Bazley against Temple for masses 2, 1 and 5 and charges −1/2, −1 and 10

In the 3D continuum (ħ = 1), three particles with masses 2, 1 and 5 and charges −1/2, −1 and 10 have
H = p₁²/4 + p₂²/2 + p₃²/10 + 1/(2r₁₂) − 5/r₁₃ − 10/r₂₃.
E is the bottom of the spectrum at zero total momentum.

Final and intermediate bounds are rounded outwards (lower ones down, upper ones up), with the masses around a fixed centre rounded up. Gaps come from the printed bounds.

1. Bazley's projection. Dropping p₃²/10 leaves the masses 2 and 1 around a fixed centre. Without 1/(2r₁₂) the ground state is exp(−10r₁₃ − 10r₂₃), at −25 − 50 = −75, and the next level is 75/4 higher. That alone gives E ≥ −75. The bare ground state has ⟨r₁₂⟩ = 35/(16·10) = 7/32, so by Cauchy–Schwarz 1/(2r₁₂) is at least (1/2)/(7/32) times its projector. That lifts this one state and leaves the next level where it is.
E ≥ −75 + min((1/2)/(7/32), 75/4) = −509/7 ≥ −72.715. It also shows that H's second level is at least −56.25.

2. Unscreened exponents. For ψ = exp(−7.14r₁₃ − 8.33r₂₃),
Hψ/ψ = −59.4762 − 0.002/r₁₃ − 0.004/r₂₃ + 1/(2r₁₂) − 11.89524·cos θ, with θ the angle at 3.
1/r₁₃ has mean and standard deviation 7.14, and 1/r₂₃ has 8.33; cos θ has mean 0 and variance 1/3. These are independent. Particle 2's cloud has the potential 1/r − (8.33 + 1/r)e^(−16.66r), and ⟨1/r₁₂²⟩ = ∫k dk/((1 + k²/203.9184)(1 + k²/277.5556))².
⟨1/r₁₂⟩ = 7.14·8.33·(7.14² + 3·7.14·8.33 + 8.33²)/15.47³ ≈ 4.80008
⟨1/r₁₂²⟩ = 2·59.4762²·120.3685/18.4093² − 8·59.4762⁴·ln(8.33/7.14)/18.4093³ ≈ 39.3695, so Var(1/r₁₂) ≈ 16.329
⟨1/(r₁₂r₁₃)⟩ = 7.14²·8.33·23.8/15.47² ≈ 42.2316, so their covariance is about 7.9590
⟨1/(r₁₂r₂₃)⟩ = 8.33²·7.14·22.61/15.47² ≈ 46.8067, so their covariance is about 6.8220
⟨cos θ/r₁₂⟩ = 59.4762²/15.47³ ≈ 0.95547
H's mean is −59.4762 − 0.002·7.14 − 0.004·8.33 + (1/2)·4.80008, between −57.124 and −57.123, so E ≤ −57.123. Its variance, about (0.002·7.14)² + (0.004·8.33)² + 11.89524²/3 + (1/4)·16.329 − 0.002·7.9590 − 0.004·6.8220 − 11.89524·0.95547, is at most 39.85.
Temple's inequality, mean − variance/(second level − mean), gives E ≥ −57.124 − 39.85/(57.123 − 56.25) ≥ −102.772.

3. Screened exponents. For ψ = exp(−6.9r₁₃ − 8.2r₂₃),
Hψ/ψ = −57.0075 − 0.17/r₁₃ − 0.16/r₂₃ + 1/(2r₁₂) − 11.316·cos θ.
1/r₁₃ has mean and standard deviation 6.9, and 1/r₂₃ has 8.2.
⟨1/r₁₂⟩ = 6.9·8.2·(6.9² + 3·6.9·8.2 + 8.2²)/15.1³ ≈ 4.67683
⟨1/r₁₂²⟩ = 2·56.58²·114.85/19.63² − 8·56.58⁴·ln(8.2/6.9)/19.63³ ≈ 37.3849, so Var(1/r₁₂) ≈ 15.512
⟨1/(r₁₂r₁₃)⟩ = 6.9²·8.2·23.3/15.1² ≈ 39.8946, so their covariance is about 7.6245
⟨1/(r₁₂r₂₃)⟩ = 8.2²·6.9·22/15.1² ≈ 44.7657, so their covariance is about 6.4157
⟨cos θ/r₁₂⟩ = 56.58²/15.1³ ≈ 0.92981
H's mean is −57.0075 − 0.17·6.9 − 0.16·8.2 + (1/2)·4.67683, between −57.155 and −57.154, so E ≤ −57.154. Its variance, about (0.17·6.9)² + (0.16·8.2)² + 11.316²/3 + (1/4)·15.512 − 0.17·7.6245 − 0.16·6.4157 − 11.316·0.92981, is at most 36.82.
Temple's inequality gives E ≥ −57.155 − 36.82/(57.154 − 56.25) ≥ −97.886.

Result: −72.715 ≤ E ≤ −57.154. Relative to the trial state's total binding, 57.154, the gaps are 31.2% (no repulsion), 27.2% (Bazley), 79.8% (Temple, unscreened exponents) and 71.3% (Temple, screened exponents). A large basis gives −57.536 (uncertified), 15.179 above the lower bound and 0.382 below the upper. By Eckart's inequality, the ground state's weight in exp(−6.9r₁₃ − 8.2r₂₃) is at least (57.154 − 56.25)/(72.715 − 56.25) ≥ 0.05.

Second case. Three particles with masses 2, 1 and 5 and charges −3/4, −1 and 10 have
H = p₁²/4 + p₂²/2 + p₃²/10 + 3/(4r₁₂) − 15/(2r₁₃) − 10/r₂₃.

1. Bazley's projection. Since p₃² = (p₁ + p₂)² = p₁²/5 − p₂²/4 + (5/4)(0.8p₁ + p₂)², the kinetic energy is at least that of masses 1.86 and 1.06 around a fixed centre. Without 3/(4r₁₂) the ground state is exp(−13.95r₁₃ − 10.6r₂₃), at −837/16 − 53 = −1685/16, and the next level is 2511/64 higher. That alone gives E ≥ −105.313. The bare ground state has ⟨r₁₂⟩ = 3/27.9 + 3/21.2 − (3·13.95² + 7·13.95·10.6 + 3·10.6²)/(2·24.55³) ≤ 0.1830, so by Cauchy–Schwarz 3/(4r₁₂) is at least (3/4)/0.1830 times its projector.
E ≥ −1685/16 + min((3/4)/0.1830, 2511/64) = −98785/976 ≥ −101.215. It also shows that H's second level is at least −66.079.

2. Unscreened exponents. For ψ = exp(−10.7r₁₃ − 8.33r₂₃),
Hψ/ψ = −81.70484 − 0.01/r₁₃ − 0.004/r₂₃ + 3/(4r₁₂) − 17.8262·cos θ, with θ the angle at 3.
1/r₁₃ has mean and standard deviation 10.7, and 1/r₂₃ has 8.33; cos θ has mean 0 and variance 1/3. These are independent. Particle 2's cloud has the potential 1/r − (8.33 + 1/r)e^(−16.66r), and ⟨1/r₁₂²⟩ = ∫k dk/((1 + k²/457.96)(1 + k²/277.5556))².
⟨1/r₁₂⟩ = 10.7·8.33·(10.7² + 3·10.7·8.33 + 8.33²)/19.03³ ≈ 5.83648
⟨1/r₁₂²⟩ = 2·89.131²·183.8789/45.1011² − 8·89.131⁴·ln(10.7/8.33)/45.1011³ ≈ 58.3172, so Var(1/r₁₂) ≈ 24.253
⟨1/(r₁₂r₁₃)⟩ = 10.7²·8.33·27.36/19.03² ≈ 72.0528, so their covariance is about 9.6025
⟨1/(r₁₂r₂₃)⟩ = 8.33²·10.7·29.73/19.03² ≈ 60.9524, so their covariance is about 12.335
⟨cos θ/r₁₂⟩ = 89.131²/19.03³ ≈ 1.1528
H's mean is −81.70484 − 0.01·10.7 − 0.004·8.33 + (3/4)·5.83648, between −77.468 and −77.467, so E ≤ −77.467. Its variance, about (0.01·10.7)² + (0.004·8.33)² + 17.8262²/3 + (9/16)·24.253 − 0.015·9.6025 − 0.006·12.335 − 26.7393·1.1528, is at most 88.54.
Temple's inequality, mean − variance/(second level − mean), gives E ≥ −77.468 − 88.54/(77.467 − 66.079) ≥ −85.243.

3. Screened exponents. For ψ = exp(−10.5r₁₃ − 8r₂₃),
Hψ/ψ = −76.9875 − 0.15/r₁₃ − 0.4/r₂₃ + 3/(4r₁₂) − 16.8·cos θ.
1/r₁₃ has mean and standard deviation 10.5, and 1/r₂₃ has 8.
⟨1/r₁₂⟩ = 10.5·8·(10.5² + 3·10.5·8 + 8²)/18.5³ ≈ 5.65495
⟨1/r₁₂²⟩ = 2·84²·174.25/46.25² − 8·84⁴·ln(10.5/8)/46.25³ ≈ 54.7760, so Var(1/r₁₂) ≈ 22.798
⟨1/(r₁₂r₁₃)⟩ = 10.5²·8·26.5/18.5² ≈ 68.2922, so their covariance is about 8.9152
⟨1/(r₁₂r₂₃)⟩ = 8²·10.5·29/18.5² ≈ 56.9408, so their covariance is about 11.701
⟨cos θ/r₁₂⟩ = 84²/18.5³ ≈ 1.1144
H's mean is −76.9875 − 0.15·10.5 − 0.4·8 + (3/4)·5.65495, between −77.522 and −77.521, so E ≤ −77.521. Its variance, about (0.15·10.5)² + (0.4·8)² + 16.8²/3 + (9/16)·22.798 − 0.225·8.9152 − 0.6·11.701 − 25.2·1.1144, is at most 82.52.
Temple's inequality gives E ≥ −77.522 − 82.52/(77.521 − 66.079) ≥ −84.735.

Result: −84.735 ≤ E ≤ −77.521. Relative to the trial state's total binding, 77.521, the gaps are 35.9% (no repulsion), 30.6% (Bazley), 10.0% (Temple, unscreened exponents) and 9.3% (Temple, screened exponents). A large basis gives −78.114 (uncertified). By Eckart's inequality, the ground state's weight in exp(−10.5r₁₃ − 8r₂₃) is at least (77.521 − 66.079)/(84.735 − 66.079) ≥ 0.61.